Contact forces on a line: energy bounds for ABC with masses 1 : 2 : 6

Particles on a continuous line, at zero total momentum, have H = Σpᵢ²/2mᵢ − Σgᵢⱼ δ(xᵢ − xⱼ), with ħ = 1, masses m_A = 1, m_B = 2 and m_C = 6, and couplings g_AC = 2, g_BC = 1 and g_AB = 1, 2 or 5. Bound the bottom E of the spectrum of ABC, and test its stability.

Bounds given as decimals are rounded outwards (lower ones down, upper ones up), and decimal values of ε down. Percentages come from the printed numbers.

Pairs. If the kinetic energy is shared out as Σaᵢⱼpᵢⱼ², with pᵢⱼ conjugate to xᵢ − xⱼ, each attractive pair contributes at least −g²/4a. With μ the reduced mass, the naive a = 1/(4μ) drops the pairs' overall motion, and Hall and Post's a = (mᵢ + mⱼ)/(2μΣm) does not. Their optimized version also mixes spectators' momenta into each pᵢⱼ (particles are numbered alphabetically). Percentages are gaps to the best upper bound, relative to its size.
For g_AB = 1, the attractive pairs AB, AC and BC get a = (3/8, 7/24, 1/6) and E ≥ −2/3 − 24/7 − 3/2 = −235/42 (57%), or a = (1/4, 49/108, 8/27) and E ≥ −1 − 108/49 − 27/32 ≥ −4.048 (14%). With p₁₂ = (p₁ − p₂)/2, p₁₃ = (p₁ − p₃)/2 − (2/7)p₂ and p₂₃ = (p₂ − p₃)/2 − (2/7)p₁, the shares can be a = (0.29642, 0.49837, 0.23634), rounded down, and E ≥ −3.908 (10%).
For g_AB = 2, the attractive pairs AB, AC and BC get a = (3/8, 7/24, 1/6) and E ≥ −8/3 − 24/7 − 3/2 = −319/42 (48%), or a = (1/4, 49/108, 8/27) and E ≥ −4 − 108/49 − 27/32 ≥ −7.048 (37%). With p₁₂ = (p₁ − p₂)/2 − (1/20)p₃, p₁₃ = (p₁ − p₃)/2 − (3/16)p₂ and p₂₃ = (p₂ − p₃)/2 − (1/7)p₁, the shares can be a = (0.47221, 0.41534, 0.19714), rounded down, and E ≥ −5.794 (13%).
For g_AB = 5, the attractive pairs AB, AC and BC get a = (3/8, 7/24, 1/6) and E ≥ −50/3 − 24/7 − 3/2 = −907/42 (62%), or a = (1/4, 49/108, 8/27) and E ≥ −25 − 108/49 − 27/32 ≥ −28.05 (111%). With p₁₂ = (p₁ − p₂)/2 − (1/11)p₃, p₁₃ = (p₁ − p₃)/2 + (1/28)p₂ and p₂₃ = (p₂ − p₃)/2 + (1/8)p₁, the shares can be a = (0.6667, 0.2972, 0.1364), rounded down, and E ≥ −14.58 (9.5%).

Orderings. Cut space into the orderings of the particles, and split each contact's g into shares y and y′ for the two orderings that meet there. In one ordering, give the particles numbers u that step up by y from left to right. Completing the squares |∂ᵢΨ + 2mᵢuᵢΨ|², with Σmu shifted to 0, absorbs those shares and leaves the energy ε = −2[Σmu² − (Σmu)²/Σm], so E ≥ min ε. One choice is y = g/2. Another is Barta's, 2mᵢuᵢ = −∂ᵢ ln ψ for ψ = exp(−Σκᵢⱼ|xᵢ − xⱼ|) with κ = μg, and then ε is ψ's local energy. Mirror images are counted together.
For g_AB = 1, κ = 2/3 (AB), 12/7 (AC) and 3/2 (BC).
ordering | ε for y = g/2 | 2mu from ψ | its ε
ABC | −19/9 | −50/21, −5/6, 45/14 | −325/84
ACB | −3 | −50/21, 3/14, 13/6 | −337/84
BAC | −67/9 | −13/6, −22/21, 45/14 | −31/12
Halving is limited by BAC, where u = (0, 1/2, 3/2) and E ≥ −2[55/4 − (19/2)²/9] = −67/9 (110%). Barta's choice is limited by ACB, and gives E ≥ −337/84 (13%).
For g_AB = 2, κ = 4/3 (AB), 12/7 (AC) and 3/2 (BC).
ordering | ε for y = g/2 | 2mu from ψ | its ε
ABC | −37/9 | −64/21, −1/6, 45/14 | −463/84
ACB | −3 | −64/21, 3/14, 17/6 | −559/84
BAC | −112/9 | −17/6, −8/21, 45/14 | −247/84
Halving is limited by BAC, where u = (0, 1, 2) and E ≥ −2[25 − 13²/9] = −112/9 (142%). Barta's choice is limited by ACB, and gives E ≥ −559/84 (29%).
For g_AB = 5, κ = 10/3 (AB), 12/7 (AC) and 3/2 (BC).
ordering | ε for y = g/2 | 2mu from ψ | its ε
ABC | −139/9 | −106/21, 11/6, 45/14 | −1213/84
ACB | −3 | −106/21, 3/14, 29/6 | −223/12
BAC | −331/9 | −29/6, 34/21, 45/14 | −673/84
Halving is limited by BAC, where u = (0, 5/2, 7/2) and E ≥ −2[319/4 − (47/2)²/9] = −331/9 (176%). Barta's choice is limited by ACB, and gives E ≥ −223/12 (40%).

Best shares. Maximizing min ε, with y + y′ ≥ g at each contact, is a convex problem, whose solution is rounded here. The last column compares its multipliers with the orderings' probabilities in the best one-term trial state, each rounded so that they add up to 1. For g_AB = 1:
ordering | y | ε | probability
ABC | 0.917, 0.476 | −3.566 | 0.300 / 0.291
ACB | 1.112, 0.524 | −3.571 | 0.442 / 0.418
BAC | 0.083, 0.888 | −3.569 | 0.258 / 0.291
So E ≥ −3.571, and with six decimals in y, E ≥ −3.569 (0.45%, 0.05 s).
For g_AB = 2:
ordering | y | ε | probability
ABC | 1.37, 0.36 | −5.171 | 0.327 / 0.319
ACB | 1.34, 0.64 | −5.229 | 0.417 / 0.372
BAC | 0.63, 0.66 | −5.195 | 0.256 / 0.309
So E ≥ −5.229, and with six decimals in y, E ≥ −5.201 (1.2%, 0.01 s).
For g_AB = 5:
ordering | y | ε | probability
ABC | 2.75, 0.01 | −13.52 | 0.375 / 0.379
ACB | 2.19, 0.99 | −13.51 | 0.341 / 0.278
BAC | 2.25, −0.19 | −13.62 | 0.284 / 0.343
So E ≥ −13.62, and with six decimals in y, E ≥ −13.55 (1.7%, 0.01 s).

Upper bounds. The state exp(−Σ c × gap between neighbours) is continuous if each rate c depends only on the two groups that the gap separates, and an ordering then has weight Π1/c, as does its mirror image.
For g_AB = 1, ψ has c = 50/21 (A|BC), 13/6 (B|AC) and 45/14 (C|AB), and the weighted mean of its ε gives E ≤ −3.533. Rates (2.3, 2.3, 3.3) give −3.544, and a sum of six such terms gives −3.553 (0.8 s).
For g_AB = 2, ψ has c = 64/21 (A|BC), 17/6 (B|AC) and 45/14 (C|AB), and the weighted mean of its ε gives E ≤ −5.054. Rates (2.9, 3, 3.5) give −5.107, and a sum of six such terms gives −5.139 (1.4 s).
For g_AB = 5, ψ has c = 106/21 (A|BC), 29/6 (B|AC) and 45/14 (C|AB), and the weighted mean of its ε gives E ≤ −12.97. Rates (4.8, 5.3, 3.9) give −13.20, and a sum of six such terms gives −13.32 (0.8 s).

Result. The same method bounds the fragments, whose energies are the break-up thresholds. For g_AB = 1, −3.569 ≤ E ≤ −3.553. The thresholds obey E(AC) ≥ −12/7, E(BC) ≥ −3/4 and E(AB) ≥ −1/3, so ABC is stable by at least 1.8. For g_AB = 2, −5.201 ≤ E ≤ −5.139. The thresholds obey E(AC) ≥ −12/7, E(AB) ≥ −4/3 and E(BC) ≥ −3/4, so ABC is stable by at least 3.4. For g_AB = 5, −13.55 ≤ E ≤ −13.32. The thresholds obey E(AB) ≥ −25/3, E(AC) ≥ −12/7 and E(BC) ≥ −3/4, so ABC is stable by at least 4.9.